Temple's inequality by Wick ordering in three dimensions

(a) A particle in three dimensions has H = −∇² + V with V = x⁴/5 + x²y²/4 + 2z⁴ + x²z/2 + x² + y² + 4z² (ħ²/2m = 1). E₀ is its lowest energy. Enclose E₀ from the mean and variance of H in a Gaussian.
(b) As in (a), with V = x⁴/5 + x²y²/2 + 2z⁴ + x²z/2 + x² + y² + 4z².
(c) As in (a), with V = x⁴/5 + 2x²y² + 2z⁴ + x²z/2 + x² + y² + 4z².

Bounds are rounded outwards (lower ones down, upper ones up), and energy variances are rounded up. Gaps and percentages come from the rounded numbers as printed.

(a) The ground state is unchanged by every reversal of coordinates that keeps V; let E₁ be the next such level. With V₀ = x² + y² + 4z²,
  V − V₀ = (1/5)(x² + 5z/4)² + 2(z² − 1/4)² + x²y²/4 + 11z²/16 − 1/8
V₀'s first such excited state is the one that grows as x² times its Gaussian, at 1 + 1 + 2 + 2 + 2 = 8, so E₁ ≥ 8 − 1/8 = 63/8 = ρ. If E₁ ≥ ρ, then (H − E₀)(H − ρ) ≥ 0, so a state of mean energy η < ρ and variance σ² gives Temple's bounds η − σ²/(ρ − η) ≤ E₀ ≤ η.

If a Gaussian φ² gives x the variance α, the Wick powers :x²: = x² − α, :x³: = x³ − 3αx and :x⁴: = x⁴ − 6αx² + 3α² are orthogonal, with ⟨(:xⁿ:)²⟩ = n!αⁿ. Mixed powers are their products. In them, the constant term of Hφ/φ is η and the rest gives σ².

Take φ = e^(−x²/2 − y²/2 − 3z²/2), with variances (1/2, 1/2, 1/6). Then
  Hφ/φ = x⁴/5 + x²y²/4 + 2z⁴ + x²z/2 − 5z² + 5
    = (1/5):x⁴: + (1/4):x²y²: + 2:z⁴: + (1/2):x²z: + (29/40):x²: + (1/8):y²: − 3:z²: + (1/4):z: + 1091/240
  σ² = (1/5)²(3/2) + (1/4)²(1/4) + 2²(1/54) + (1/2)²(1/12) + (29/40)²(1/2) + (1/8)²(1/2) + 3²(1/18) + (1/4)²(1/6) ≤ 0.952
with 53% of that from :z²:. So η = 1091/240 and E₀ ≥ 1091/240 − 0.952/(63/8 − 1091/240) > 4.259.

Take φ = e^(−2x²/3 − y²/2 − 4z²/3), with variances (3/8, 1/2, 3/16). Then
  Hφ/φ = x⁴/5 + x²y²/4 + 2z⁴ + x²z/2 − 7x²/9 − 28z²/9 + 5
    = (1/5):x⁴: + (1/4):x²y²: + 2:z⁴: + (1/2):x²z: − (73/360):x²: + (3/32):y²: − (31/36):z²: + (3/16):z: + 2859/640
  σ² = (1/5)²(243/512) + (1/4)²(9/64) + 2²(243/8192) + (1/2)²(27/512) + (73/360)²(9/32) + (3/32)²(1/2) + (31/36)²(9/128) + (3/16)²(3/16) ≤ 0.235
with 50% of that from :z⁴:. So η = 2859/640 and E₀ ≥ 2859/640 − 0.235/(63/8 − 2859/640) > 4.398.

So 4.398 ≤ E₀ ≤ 4.468, a gap of 1.6% of the zero-point energy. Numerically (uncertified) E₀ ≈ 4.4476. On the same scale the lower bounds 4.259 and 4.398 miss it by 4.2% and 1.1%, and the upper bounds 4.546 and 4.468 by 2.2% and 0.46%.

(b) With V₀ = x² + y² + 4z²,
  V − V₀ = (1/5)(x² + 5z/4)² + 2(z² − 1/4)² + x²y²/2 + 11z²/16 − 1/8
V₀'s first such excited state is the one that grows as x² times its Gaussian, at 1 + 1 + 2 + 2 + 2 = 8, so E₁ ≥ 8 − 1/8 = 63/8 = ρ.

Take φ = e^(−x²/2 − y²/2 − 3z²/2), with variances (1/2, 1/2, 1/6). Then
  Hφ/φ = x⁴/5 + x²y²/2 + 2z⁴ + x²z/2 − 5z² + 5
    = (1/5):x⁴: + (1/2):x²y²: + 2:z⁴: + (1/2):x²z: + (17/20):x²: + (1/4):y²: − 3:z²: + (1/4):z: + 553/120
  σ² = (1/5)²(3/2) + (1/2)²(1/4) + 2²(1/54) + (1/2)²(1/12) + (17/20)²(1/2) + (1/4)²(1/2) + 3²(1/18) + (1/4)²(1/6) ≤ 1.13
with 44% of that from :z²:. So η = 553/120 and E₀ ≥ 553/120 − 1.13/(63/8 − 553/120) = 25063/5880 > 4.262.

Take φ = e^(−2x²/3 − y²/2 − 5z²/4), with variances (3/8, 1/2, 1/5). Then
  Hφ/φ = x⁴/5 + x²y²/2 + 2z⁴ + x²z/2 − 7x²/9 − 9z²/4 + 29/6
    = (1/5):x⁴: + (1/2):x²y²: + 2:z⁴: + (1/2):x²z: − (7/90):x²: + (3/16):y²: + (3/20):z²: + (3/16):z: + 21647/4800
  σ² = (1/5)²(243/512) + (1/2)²(9/64) + 2²(24/625) + (1/2)²(9/160) + (7/90)²(9/32) + (3/16)²(1/2) + (3/20)²(2/25) + (3/16)²(1/5) ≤ 0.25
with 61% of that from :z⁴:. So η = 21647/4800 and E₀ ≥ 21647/4800 − 0.25/(63/8 − 21647/4800) > 4.435.

So 4.435 ≤ E₀ ≤ 4.510, a gap of 1.7% of the zero-point energy. Numerically (uncertified) E₀ ≈ 4.4917. On the same scale the lower bounds 4.262 and 4.435 miss it by 5.1% and 1.3%, and the upper bounds 4.609 and 4.510 by 2.6% and 0.41%.

(c) With V₀ = x² + y² + 4z²,
  V − V₀ = (1/5)(x² + 5z/4)² + 2(z² − 1/4)² + 2x²y² + 11z²/16 − 1/8
V₀'s first such excited state is the one that grows as x² times its Gaussian, at 1 + 1 + 2 + 2 + 2 = 8, so E₁ ≥ 8 − 1/8 = 63/8 = ρ.

Take φ = e^(−x² − y²/2 − 3z²/2), with variances (1/4, 1/2, 1/6). Then
  Hφ/φ = x⁴/5 + 2x²y² + 2z⁴ + x²z/2 − 3x² − 5z² + 6
    = (1/5):x⁴: + 2:x²y²: + 2:z⁴: + (1/2):x²z: − (17/10):x²: + (1/2):y²: − 3:z²: + (1/8):z: + 1169/240
  σ² = (1/5)²(3/32) + 2²(1/16) + 2²(1/54) + (1/2)²(1/48) + (17/10)²(1/8) + (1/2)²(1/2) + 3²(1/18) + (1/8)²(1/6) ≤ 1.33
with 38% of that from :z²:. So η = 1169/240 and E₀ ≥ 1169/240 − 1.33/(63/8 − 1169/240) > 4.428.

Take φ = e^(−3x²/4 − 3y²/4 − 5z²/4), with variances (1/3, 1/3, 1/5). Then
  Hφ/φ = x⁴/5 + 2x²y² + 2z⁴ + x²z/2 − 5x²/4 − 5y²/4 − 9z²/4 + 11/2
    = (1/5):x⁴: + 2:x²y²: + 2:z⁴: + (1/2):x²z: − (11/60):x²: − (7/12):y²: + (3/20):z²: + (1/6):z: + 4271/900
  σ² = (1/5)²(8/27) + 2²(4/81) + 2²(24/625) + (1/2)²(2/45) + (11/60)²(2/9) + (7/12)²(2/9) + (3/20)²(2/25) + (1/6)²(1/5) ≤ 0.465
with 42% of that from :x²y²:. So η = 4271/900 and E₀ ≥ 4271/900 − 0.465/(63/8 − 4271/900) > 4.596.

So 4.596 ≤ E₀ ≤ 4.746, a gap of 3.2% of the zero-point energy. Numerically (uncertified) E₀ ≈ 4.7019. On the same scale the lower bounds 4.428 and 4.596 miss it by 5.8% and 2.3%, and the upper bounds 4.871 and 4.746 by 3.6% and 0.94%.